Particular solutions in a convex quadrilateral

The vertices are A(0, 0), B(2, 2), C(1, 2) and D(0, 1), anticlockwise. Enclose the lowest eigenvalues of the continuum −∇² with hard walls.

Bounds are rounded outwards (lower ones down, upper ones up), and the relative error ε is rounded up.

In polar coordinates about a corner, with θ = 0 on the next side and continuous across the polygon, write [ν] = J_ν(4.74r) sin νθ. If ν is a multiple of 180°/angle, this vanishes on both adjacent sides. The sum u of the terms below solves −∇²u = 4.74²u exactly, and is fitted to be small on the walls. Every fit starts from an accurate finite-element estimate of the level.

corner | angle | terms | r, θ at (0.8, 1.2) | value there
A | 45° | 0.06[4] | 1.442, 11.3° | 0.0085
B | 45° | 0.06[4] | 1.442, 33.7° | 0.0085
C | 135° | 1.2[4/3] + 0.74[8/3] + 0.62[4] + 0.25[16/3] + 0.14[20/3] | 0.8246, 31.0° | 0.5836
D | 135° | 1.05[4/3] − 0.47[8/3] + 0.39[4] − 0.19[16/3] | 0.8246, 104.0° | 0.3983

side | u at its midpoint, corner by corner | proved bound on its size along the side
AB | 0.011 − 0.033 = −0.022 | 0.023
BC | 0.0052 − 0.0152 = −0.0100 | 0.011
CD | 0.0015 + 0.0015 = 0.0030 | 0.0063
DA | 0.0052 − 0.0134 = −0.0082 | 0.020

On the disc of radius 0.25 about (0.8, 1.2), the angular mean of u is 0.999 J₀(4.74r), whose square integrates to 0.999²π×0.25²(J₀² + J₁²), with J₀ = 0.679 and J₁ = 0.494 at the rim. So ‖u‖ ≥ 0.371. Then ε = (wall maximum)√area/‖u‖ ≤ 0.023√1.5/0.371 ≤ 0.076, and Moler–Payne puts a level between 4.74²/(1 ± ε), in [20.8, 24.4]. It is λ₁, since finite elements prove λ₂ ≥ 30.2. Longer sums, with the wavenumber refitted, give:

terms | relative error ε | lower | upper | time
16 | 0.020 | 22.00 | 22.91 | 80 ms
24 | 0.00089 | 22.426 | 22.467 | 0.1 s
32 | 6.3×10⁻⁵ | 22.4453 | 22.4483 | 0.2 s
40 | 4.0×10⁻⁶ | 22.44670 | 22.44689 | 0.2 s
48 | 5.0×10⁻⁶ | 22.44667 | 22.44691 | 0.3 s

With one corner left out and all 32 terms placed at the others, ε is 0.050 without C (ν = 4/3), 0.050 without D (ν = 4/3), 3.1×10⁻⁶ without A (ν = 4) and 3.1×10⁻⁶ without B (ν = 4).

Higher levels are enclosed in the same way, and numbered by finite-element bounds on their neighbours.

level | the one before ≤ | the next ≥ | ε, 48 terms | enclosure
2 | 22.5 | 42.6 | 1.1×10⁻⁶ | 30.394470 to 30.394538
3 | 30.4 | 58.3 | 0.00013 | 42.986 to 42.998
4 | 43.0 | 75.1 | 4.4×10⁻⁶ | 59.04270 to 59.04323